Three Coulomb attractions of strengths 1, 2 and 6 between masses 1, 6 and 12

In the 3D continuum (ħ = 1), three particles with masses 1, 6 and 12 have
H = p₁²/2 + p₂²/12 + p₃²/24 − 1/r₁₂ − 2/r₁₃ − 6/r₂₃.
E is the bottom of the spectrum at zero total momentum.

Final and intermediate bounds are rounded outwards (lower ones down, upper ones up), with their coefficients rounded in the safe direction and the minima after the result to the nearest. Gaps come from the printed bounds.

1. Pairs. If the momentum k is conjugate to a separation r, then ak² − g/r is a hydrogen atom, so at least −g²/(4a). A sum of such terms is at least the sum of their minima. If each particle splits its kinetic energy equally among its pairs, they get a = 7/24, 13/48, 1/16, and E ≥ −(1/(7/24) + 4/(13/48) + 36/(1/16))/4 = −13518/91 ≥ −148.55.

2. Pairs at zero total momentum. Each of these momenta is conjugate to its pair's separation, and is squared using p₁ + p₂ + p₃ = 0:
k₁₂ = 0.99p₁ − p₂/100, k₁₂² = 0.99p₁² + p₂²/100 − 0.0099p₃²
k₁₃ = 0.995p₁ − p₃/200, k₁₃² = 0.995p₁² − 0.004975p₂² + p₃²/200
k₂₃ = 2p₂/3 − p₃/3, k₂₃² = −2p₁²/9 + 2p₂²/3 + p₃²/3
The kinetic energy is at least 0.177k₁₂² + 0.354k₁₃² + 0.124k₂₃², term by term:
p₁²: 0.99·0.177 + 0.995·0.354 − (2/9)·0.124 ≤ 1/2
p₂²: 0.01·0.177 − 0.004975·0.354 + (2/3)·0.124 ≤ 1/12
p₃²: −0.0099·0.177 + 0.005·0.354 + (1/3)·0.124 ≤ 1/24
So E ≥ −(1/0.177 + 4/0.354 + 36/0.124)/4 ≥ −76.82.

3. Local energy. The positive ψ = exp(−6r₁₂/7 − 24r₁₃/13 − 24r₂₃) cancels every 1/r, and by Barta's inequality E is at least the least value of
Hψ/ψ = −3/7 − 24/13 − 72 − (144/91)·cos θ₁ − (24/7)·cos θ₂ − (48/13)·cos θ₃,
where θᵢ is the triangle's angle at i. With unit vectors eᵢ along the opposite sides, taken round the triangle, Σ wᵢ cos θᵢ = w₁w₂w₃(Σ 1/wᵢ² − |Σ eᵢ/wᵢ|²)/2. Here that vector's length is at least 91/144 − 13/48 − 7/24 ≥ 0, so the cosine terms are largest on a line with particle 1 in the middle, where they give 48/13 + 24/7 − 144/91 = 72/13. So E ≥ −79.82.

4. A trial state. Any state's mean energy bounds E from above. Put r₁₂ = x + y, r₁₃ = x + z, r₂₃ = y + z, with volume r₁₂r₁₃r₂₃ dx dy dz. For the weight exp(−αx − βy − γz), let Π = αβγ. In units of 1/Π³, the overlap (the integral of 1) is 2(α + β + γ)(αβ + αγ + βγ) − 4Π, and the integral of 1/r₁₂ is 2α²β² + (α + β + γ)Π. By parts, ψ = e^(−F) has ⟨p²⟩ = ⟨∇²F⟩/2. Take ψ = exp(−r₁₂/2 − r₁₃/2 − 8r₂₃).
ψ² has (α, β, γ) = (2, 17, 17), Π = 578 and overlap 2·36·357 − 4·578 = 23392. 1/r₁₂ gives 2·34² + 20808 = 23120, 1/r₁₃ gives 2·34² + 20808 = 23120 and 1/r₂₃ gives 2·289² + 20808 = 187850.
Then p₁² gives (1/2)·23120 + (1/2)·23120 = 23120, p₂² gives (1/2)·23120 + 8·187850 = 1514360 and p₃² gives (1/2)·23120 + 8·187850 = 1514360. The kinetic energy is (1/2)·23120 + (1/12)·1514360 + (1/24)·1514360 = 200855 and the net attraction is 23120 + 2·23120 + 6·187850 = 1196460.
Multiplying the exponents by λ gives ⟨H⟩ ≤ 8.5865λ² − 51.148λ. At λ ≈ 2.978, E ≤ −51.148²/(4·8.5865) ≤ −76.16.

Result: −76.82 ≤ E ≤ −76.16. Relative to the trial state's total binding, 76.16, the gaps are 95.0% (equal shares), 0.87% (tuned shares) and 4.8% (local energy). A large basis gives −76.22 (uncertified), 0.6 above the lower bound and 0.06 below the upper.

In the trial state at λ = 2.978, ⟨p₁²⟩ ≈ 8.7654, ⟨p₂²⟩ ≈ 574.13 and ⟨p₃²⟩ ≈ 574.13. The pair terms of step 2 then average:
12: 0.177·8.7352 − 2.9434 ≈ −1.40, against the minimum −1.41
13: 0.354·8.7359 − 2·2.9434 ≈ −2.79, against the minimum −2.82
23: 0.124·572.18 − 6·23.915 ≈ −72.54, against the minimum −72.58

Second case. Three particles with masses 1, 6 and 12 have
H = p₁²/2 + p₂²/12 + p₃²/24 − 1/r₁₂ − 3/r₁₃ − 6/r₂₃.

1. Pairs. If each particle splits its kinetic energy equally among its pairs, they get a = 7/24, 13/48, 1/16, and E ≥ −(1/(7/24) + 9/(13/48) + 36/(1/16))/4 = −13938/91 ≥ −153.17.

2. Pairs at zero total momentum.
k₁₂ = 0.98p₁ − p₂/50, k₁₂² = 0.98p₁² + p₂²/50 − 0.0196p₃²
k₁₃ = p₁, k₁₃² = p₁²
k₂₃ = 0.65p₂ − 0.35p₃, k₂₃² = −0.2275p₁² + 0.65p₂² + 0.35p₃²
The kinetic energy is at least 0.107k₁₂² + 0.423k₁₃² + 0.124k₂₃², term by term:
p₁²: 0.98·0.107 + 0.423 − 0.2275·0.124 ≤ 1/2
p₂²: 0.02·0.107 + 0.65·0.124 ≤ 1/12
p₃²: −0.0196·0.107 + 0.35·0.124 ≤ 1/24
So E ≥ −(1/0.107 + 9/0.423 + 36/0.124)/4 ≥ −80.24.

3. Local energy. The positive ψ = exp(−6r₁₂/7 − 36r₁₃/13 − 24r₂₃) cancels every 1/r, and by Barta's inequality E is at least the least value of
Hψ/ψ = −3/7 − 54/13 − 72 − (216/91)·cos θ₁ − (24/7)·cos θ₂ − (72/13)·cos θ₃,
where θᵢ is the triangle's angle at i. Dropping the square leaves ((72/13)·(24/7)/(216/91) + (72/13)·(216/91)/(24/7) + (24/7)·(216/91)/(72/13))/2 = 55084/8281. So E ≥ −83.24.

4. A trial state. Take ψ = exp(−r₁₂/2 − r₁₃/2 − 13r₂₃/2).
ψ² has (α, β, γ) = (2, 14, 14), Π = 392 and overlap 2·30·252 − 4·392 = 13552. 1/r₁₂ gives 2·28² + 11760 = 13328, 1/r₁₃ gives 2·28² + 11760 = 13328 and 1/r₂₃ gives 2·196² + 11760 = 88592.
Then p₁² gives (1/2)·13328 + (1/2)·13328 = 13328, p₂² gives (1/2)·13328 + (13/2)·88592 = 582512 and p₃² gives (1/2)·13328 + (13/2)·88592 = 582512. The kinetic energy is (1/2)·13328 + (1/12)·582512 + (1/24)·582512 = 79478 and the net attraction is 13328 + 3·13328 + 6·88592 = 584864.
Multiplying the exponents by λ gives ⟨H⟩ ≤ 5.8647λ² − 43.157λ. At λ ≈ 3.679, E ≤ −43.157²/(4·5.8647) ≤ −79.39.

Result: −80.24 ≤ E ≤ −79.39. Relative to the trial state's total binding, 79.39, the gaps are 92.9% (equal shares), 1.1% (tuned shares) and 4.8% (local energy). A large basis gives −79.48 (uncertified).

In the trial state at λ = 3.679, ⟨p₁²⟩ ≈ 13.311, ⟨p₂²⟩ ≈ 581.78 and ⟨p₃²⟩ ≈ 581.78. The pair terms of step 2 then average:
12: 0.107·13.277 − 3.6182 ≈ −2.20, against the minimum −2.34
13: 0.423·13.311 − 3·3.6182 ≈ −5.22, against the minimum −5.32
23: 0.124·578.75 − 6·24.050 ≈ −72.53, against the minimum −72.58

Third case. Three particles with masses 1, 6 and 12 have
H = p₁²/2 + p₂²/12 + p₃²/24 − 1/r₁₂ − 6/r₁₃ − 2/r₂₃.

1. Pairs. If each particle splits its kinetic energy equally among its pairs, they get a = 7/24, 13/48, 1/16, and E ≥ −(1/(7/24) + 36/(13/48) + 4/(1/16))/4 = −4558/91 ≥ −50.09.

2. Pairs at zero total momentum.
k₁₂ = 2p₁/3 − p₂/3, k₁₂² = 2p₁²/3 + p₂²/3 − 2p₃²/9
k₁₃ = 0.92p₁ − 0.08p₃, k₁₃² = 0.92p₁² − 0.0736p₂² + 0.08p₃²
k₂₃ = 0.8p₂ − p₃/5, k₂₃² = −0.16p₁² + 0.8p₂² + p₃²/5
The kinetic energy is at least 0.0918k₁₂² + 0.496k₁₃² + 0.111k₂₃², term by term:
p₁²: (2/3)·0.0918 + 0.92·0.496 − 0.16·0.111 ≤ 1/2
p₂²: (1/3)·0.0918 − 0.0736·0.496 + 0.8·0.111 ≤ 1/12
p₃²: −(2/9)·0.0918 + 0.08·0.496 + 0.2·0.111 ≤ 1/24
So E ≥ −(1/0.0918 + 36/0.496 + 4/0.111)/4 ≥ −29.88.

3. Local energy. The positive ψ = exp(−6r₁₂/7 − 72r₁₃/13 − 8r₂₃) cancels every 1/r, and by Barta's inequality E is at least the least value of
Hψ/ψ = −3/7 − 216/13 − 8 − (432/91)·cos θ₁ − (8/7)·cos θ₂ − (48/13)·cos θ₃,
where θᵢ is the triangle's angle at i. With unit vectors eᵢ along the opposite sides, taken round the triangle, Σ wᵢ cos θᵢ = w₁w₂w₃(Σ 1/wᵢ² − |Σ eᵢ/wᵢ|²)/2. Here that vector's length is at least 7/8 − 91/432 − 13/48 ≥ 0, so the cosine terms are largest on a line with particle 2 in the middle, where they give 432/91 + 48/13 − 8/7 = 664/91. So E ≥ −32.35.

4. A trial state. Take ψ = exp(−r₁₂/2 − 5r₁₃/2 − 4r₂₃).
ψ² has (α, β, γ) = (6, 9, 13), Π = 702 and overlap 2·28·249 − 4·702 = 11136. 1/r₁₂ gives 2·54² + 19656 = 25488, 1/r₁₃ gives 2·78² + 19656 = 31824 and 1/r₂₃ gives 2·117² + 19656 = 47034.
Then p₁² gives (1/2)·25488 + (5/2)·31824 = 92304, p₂² gives (1/2)·25488 + 4·47034 = 200880 and p₃² gives (5/2)·31824 + 4·47034 = 267696. The kinetic energy is (1/2)·92304 + (1/12)·200880 + (1/24)·267696 = 74046 and the net attraction is 25488 + 6·31824 + 2·47034 = 310500.
Multiplying the exponents by λ gives ⟨H⟩ ≤ 6.6493λ² − 27.882λ. At λ ≈ 2.097, E ≤ −27.882²/(4·6.6493) ≤ −29.22.

Result: −29.88 ≤ E ≤ −29.22. Relative to the trial state's total binding, 29.22, the gaps are 71.4% (equal shares), 2.3% (tuned shares) and 10.7% (local energy). A large basis gives −29.25 (uncertified).

In the trial state at λ = 2.097, ⟨p₁²⟩ ≈ 36.449, ⟨p₂²⟩ ≈ 79.324 and ⟨p₃²⟩ ≈ 105.71. The pair terms of step 2 then average:
12: 0.0918·27.250 − 4.7996 ≈ −2.30, against the minimum −2.72
13: 0.496·36.152 − 6·5.9927 ≈ −18.02, against the minimum −18.15
23: 0.111·78.769 − 2·8.8569 ≈ −8.97, against the minimum −9.01